The double occupancy of C4 in selenophene from energy bounds alone

Selenophene, C₄H₄Se, is the planar ring Se–CH–CH–CH–CH, numbered 1 to 5 in that order. The ring atoms lie on a circle in the yz plane, with z pointing from its centre to Se1 and numbers increasing from +z towards +y, and outside bonds are radial. Its bonds, and their symmetric copies, are Se1–C2 = 1.86, C2–C3 = 1.38, C3–C4 = 1.43 and C–H = 1.09 Å. Ĥ is the Coulomb Hamiltonian of 6 π electrons (56 more are frozen) in 5 orbitals: π₁² π₂² π₃² of Hartree–Fock (RHF) in cc-pVDZ, and the 2 virtual π combinations closest to the STO-3G space. Its rounded integrals define a finite-basis problem, not the continuum one. Energies are in mEh, with totals counted from E(RHF) = −2553.578 Eh. The Fock levels are π₁ −499 (24% on Se1), π₂ −327 (36% each on C2 and C5), π₃ −324 (64% on Se1), π₄ 205 (32% each on C2 and C5) and π₅ 359 (36% each on C3 and C4). Percentages are uncertified weights of orbitals on atoms and, below, of vectors in excitations i → a of the RHF determinant (only the largest are listed).

ψ is the lowest of 28 ¹A₁ states (in C₂v), and A is the double occupancy of C4, n↑n↓ in its atomic π orbital, averaged over its C₂v images. Operators are projected on these states. Atomic orbitals are the valence STO-3G functions, projected on the active orbitals and Löwdin-orthogonalized. Enclose ⟨A⟩ in ψ from the concavity of the lowest energy of Ĥ + λA, using a sharp floor under the second level and these trial states, found anew at each λ in fixed orbitals: Ritz vectors in the Hartree–Fock determinant's Krylov spaces. Bounds are rounded outwards. Widths are taken from the printed bounds; other table entries, intermediate steps and diagnostics use unrounded values.

As exceptions, the worked example's bounds on ⟨A⟩, its δ, each λ* and ratios quoted in the text come from the printed numbers. The Ritz bound U is rounded up, and Temple's L down.

The RHF value is 0.266. A's spectrum lies between A₋ = 0 and A₊ = 1. With ψ as a trial state, the lowest ¹A₁ level of Ĥ + λ(A − 0.27) obeys E₀(λ) ≤ E₀(0) + λ(⟨A⟩ − 0.27). So ⟨A⟩ is enclosed by a Ritz bound U ≥ E₀(0) and Temple's L = E − σ²/(β − E) ≤ E₀(±λ), where E and σ are a trial state's mean energy and spread. β is the second level (at λ = 0, 61% π₃ → π₄) rounded down, and is proved by an untimed Cholesky factorization after lifting the lowest state. λ is in mEh.

Krylov 4 (4 functions) has U = −47.312. At λ = 50, L = −51.3299 − 13.595²/(232 + 51.3299) ≈ −51.983, so ⟨A⟩ ≥ 0.27 + (−51.983 + 47.312)/50 ≈ 0.176. At λ = −50, L = −43.8720 − 10.736²/(245 + 43.8720) ≈ −44.272, so ⟨A⟩ ≤ 0.27 + (−47.312 + 44.272)/50 ≈ 0.210.
λ | E | σ | β | L | ⟨A⟩
−200 | −37.285 | 8.60 | 259 | −37.536 | ≤ 0.222
−100 | −41.036 | 9.65 | 250 | −41.356 | ≤ 0.211
−50 | −43.872 | 10.7 | 245 | −44.272 | ≤ 0.210
−20 | −45.866 | 11.5 | 241 | −46.328 | ≤ 0.221
−10 | −46.578 | 11.8 | 240 | −47.063 | ≤ 0.246
0 | −47.313 | 12.1 | 239 | −47.823 | –
10 | −48.071 | 12.4 | 238 | −48.606 | ≥ 0.140
20 | −48.852 | 12.7 | 236 | −49.416 | ≥ 0.164
50 | −51.330 | 13.6 | 232 | −51.983 | ≥ 0.176
100 | −55.894 | 15.2 | 225 | −56.722 | ≥ 0.175
200 | −66.545 | 18.8 | 210 | −67.824 | ≥ 0.167

Summed over excited states, the uncertified curvature −E₀″(0) is χ = 2×0.0634²/287 (61% π₃ → π₄) + 2×0.0576²/371 (25% π₁ → π₄) + 2×0.169²/505 (47% π₂ → π₅) + 2×0.0811²/752 (39% π₂ π₃ → π₄ π₅) + … ≈ 0.000234. If the uncertainty δ = U − L(0) = 0.511 and χ stayed constant, ±λ would give a width of 2δ/λ + χλ, which is least, 0.031, at λ* = √(1.022/0.000234) ≈ 66. Of the actual 0.034, rounding aside, about 44% comes from the errors of L, 36% from curvature and the rest from the error of U. Upper bounds E cannot replace L: doing so at λ = ±5 would claim [0.19475, 0.19590], and miss the true 0.19449.

For each trial space, trying round λ in a range set by λ*, the excitation gap and A's spread, and with the width in units of 0.0715, the distance from RHF's 0.2660 to the uncertified true 0.1945:
trial | dimension | ms each | δ | λ* | best λ tried | lower | upper | width
RHF | 1 | <0.1 | 150 | 1100 | ±500 | A₋ | 0.5 | 7.0
Krylov 2 | 2 | 0.2 | 15 | 360 | ±200 | 0.05 | 0.28 | 3.2
Krylov 4 | 4 | 0.3 | 0.51 | 66 | ±50 | 0.176 | 0.210 | 0.48
Krylov 6 | 6 | 0.5 | 0.023 | 14 | ±10 | 0.1909 | 0.1979 | 0.098
Krylov 8 | 8 | 2 | 0.00038 | 1.8 | ±2 | 0.19405 | 0.19492 | 0.012

From Krylov 4 to Krylov 8, δ shrinks 1300-fold and the width 39-fold. The RHF value, 0.266003, is first excluded by Krylov 4, and Krylov 8 proves that correlation in this space lowers ⟨A⟩ by 0.07108 to 0.07196.